Temple's bound for H₆⁵⁺ as a piece of the face-centred cubic lattice

Nuclei 1–6, each of charge 1, are fixed at (0,0,1), (0,1,0), (1,0,0), (2,0,1), (3,0,0) and (3,1,1), in units of 2/√2. An electron in ℝ³, at distances r₁, …, r₆ from them, has H = −½Δ − 1/r₁ − … − 1/r₆ in atomic units. We enclose its ground energy E from a trial function's mean ⟨H⟩ and variance σ².

Bounds are rounded outwards (lower ones down, upper ones up), and gaps come from the printed numbers. Each basis's ⟨H⟩ and Eckart's numerator are rounded up, and ρ and Eckart's denominator down.

The point group C₂ makes the sites within {1,5}, {2,6} and {3,4} equivalent. The distances, which the sums use unrounded, are
site | to 1 | to 2 | to 3 | to 4 | to 5 | to 6 | others' charge/distance, summed | ⟨H⟩ in its 1s orbital
1 | 0 | 2 | 2 | 2.83 | 4.47 | 4.47 | 1.80 | −2.24
2 | 2 | 0 | 2 | 3.46 | 4.47 | 4.47 | 1.74 | −2.18
3 | 2 | 2 | 0 | 2 | 2.83 | 3.46 | 2.14 | −2.55

The ground state has no node, so the group leaves it unchanged, and all trial functions below are invariant too. If ρ is at most the next level of that symmetry, then ⟨(H−E)(H−ρ)⟩ ≥ 0, so E ≥ ⟨H⟩ − σ²/(ρ − ⟨H⟩) once ⟨H⟩ < ρ. Birman–Schwinger with N Sturmian shells on each of the 6 sites and a bounded tail certifies these floors under the first three such levels:
N | lowest | second | third | time
2 | −3.74 | −3.55 | −3.52 | 20 ms
4 | −2.91 | −2.33 | −2.19 | 30 ms
6 | −2.84 | −2.14 | −1.97 | 0.1 s
8 | −2.83 | −2.11 | −1.94 | 0.6 s
10 | −2.819 | −2.094 | −1.924 | 2.5 s
So take ρ = −2.1.

As a first trial function u, add up
4e^(−0.6rᵢ²) + 2e^(−4rᵢ²) for i = 1,5;
2e^(−0.6rᵢ²) + 2e^(−4rᵢ²) for i = 2,6;
e^(−0.12rᵢ²) + 10e^(−0.6rᵢ²) + 5e^(−4rᵢ²) for i = 3,4.
With T = −½Δ and V = T − H, normalized u has ⟨T⟩ = 0.515, ⟨V⟩ = 3.275, ‖Tu‖² = 0.921, 2⟨Tu,Vu⟩ = 4.872 and ⟨V²⟩ = 11.929. So ⟨H⟩ is in [−2.761, −2.760] and σ² = ‖Hu‖² − ⟨H⟩² ≈ 0.921 − 4.872 + 11.929 − 7.618, from unrounded integrals, is at most 0.361, which gives E ≥ −2.761 − 0.361/0.66 ≥ −3.31.

Now give each site Gaussians with exponents 0.03×2.5ʲ, j = 0–31 for s, 1–10 for p, 1–6 for d and 2–4 for f, and keep their combinations of that symmetry; the interval integrals take 10 s. Temple uses the Ritz vector, and Lehmann's bound is Temple's maximized over the basis, which grows in j or in angular momentum, whichever gives the smaller σ². The split is the percentage of σ² within 0.1 of a site, from 0.1 to 1, and beyond 1 (uncertified).
basis | size | ⟨H⟩ | σ² ≤ | split | Temple | Lehmann | its gap/(−E)
s, j≤3 | 12 | −2.729 | 0.524 | 33/52/15 | −3.57 | −3.49 | 27%
s, j≤6 | 21 | −2.777 | 0.326 | 68/20/12 | −3.26 | −3.20 | 15%
s, j≤10 | 33 | −2.779 | 0.120 | 42/26/32 | −2.96 | −2.95 | 6.1%
sp, j≤10 | 123 | −2.8140 | 0.0509 | 92/4/4 | −2.886 | −2.882 | 2.4%
sp, j≤15 | 138 | −2.8140 | 0.00893 | 58/20/22 | −2.827 | −2.826 | 0.43%
sp, j≤20 | 153 | −2.81408 | 0.00437 | 14/41/45 | −2.8202 | −2.8195 | 0.19%
spd, j≤20 | 243 | −2.814878 | 0.000769 | 67/17/16 | −2.81596 | −2.81585 | 0.035%
spd, j≤25 | 258 | −2.814878 | 0.000335 | 25/39/36 | −2.81535 | −2.81523 | 0.013%
spdf, j≤25 | 321 | −2.814900 | 9.05×10⁻⁵ | 63/20/17 | −2.81503 | −2.81501 | 0.0039%
spdf, j≤31 | 339 | −2.8149001 | 4.26×10⁻⁵ | 22/42/36 | −2.814960 | −2.814940 | 0.0014%
In the last row Temple's bound is 4.26×10⁻⁵/0.715 ≈ 6.0×10⁻⁵ under ⟨H⟩, and beats the Sturmian floor −2.819.

Raising the top exponent from 286 to 27940 divides σ² by 5.7 and lifts Temple's bound by 0.059, while the unrounded ⟨H⟩ moves by 6×10⁻⁶. A missing cusp costs variance in proportion to (charge × ψ)² at the site. The best ψ has |ψ| = 0.18 at {1,5}, |ψ| = 0.15 at {2,6} and |ψ| = 0.42 at {3,4}, which, counting every site, predicts shares of 14%, 10% and 76%; within 0.1 of the sites, the row sp, j≤10 has 14%, 9% and 77%.

Leaving out some of the 339 functions moves the two unrounded bounds as follows:
left out | ⟨H⟩ rises by | Lehmann falls by
j>10 | 6.2×10⁻⁶ | 0.063
exponents up to 0.075 | 2.9×10⁻⁷ | 1.8×10⁻⁶
p | 0.0011 | 0.010
d | 0.00038 | 0.0023
f | 2.2×10⁻⁵ | 0.00022
those on {1,5} | 0.0062 | 0.011
those on {2,6} | 0.0039 | 0.0039
those on {3,4} | 0.044 | 0.059

The second level's floor from N = 2, −3.55, is under E itself and can't serve as ρ. With ρ = −2.33 from N = 4, Temple's last gap would be 8.8×10⁻⁵ in place of 6.0×10⁻⁵. Ignoring symmetry, ρ couldn't exceed the first excited level, about −2.502 (uncertified), which would widen the gap at least 2.2-fold. Lehmann's method with two levels under ρ = −1.93 gives E ≥ −2.814933. Its floor for the second level of this symmetry, with the second Ritz value, puts that level in [−2.08472, −2.08452], which is [0.73018, 0.73042] above E. By Eckart's inequality, at most (⟨H⟩ − E)/(ρ − E) ≤ 3.3×10⁻⁵/0.714 ≤ 4.7×10⁻⁵ of the last Ritz vector's squared norm lies outside the true state. Altogether −2.814933 ≤ E ≤ −2.8149001.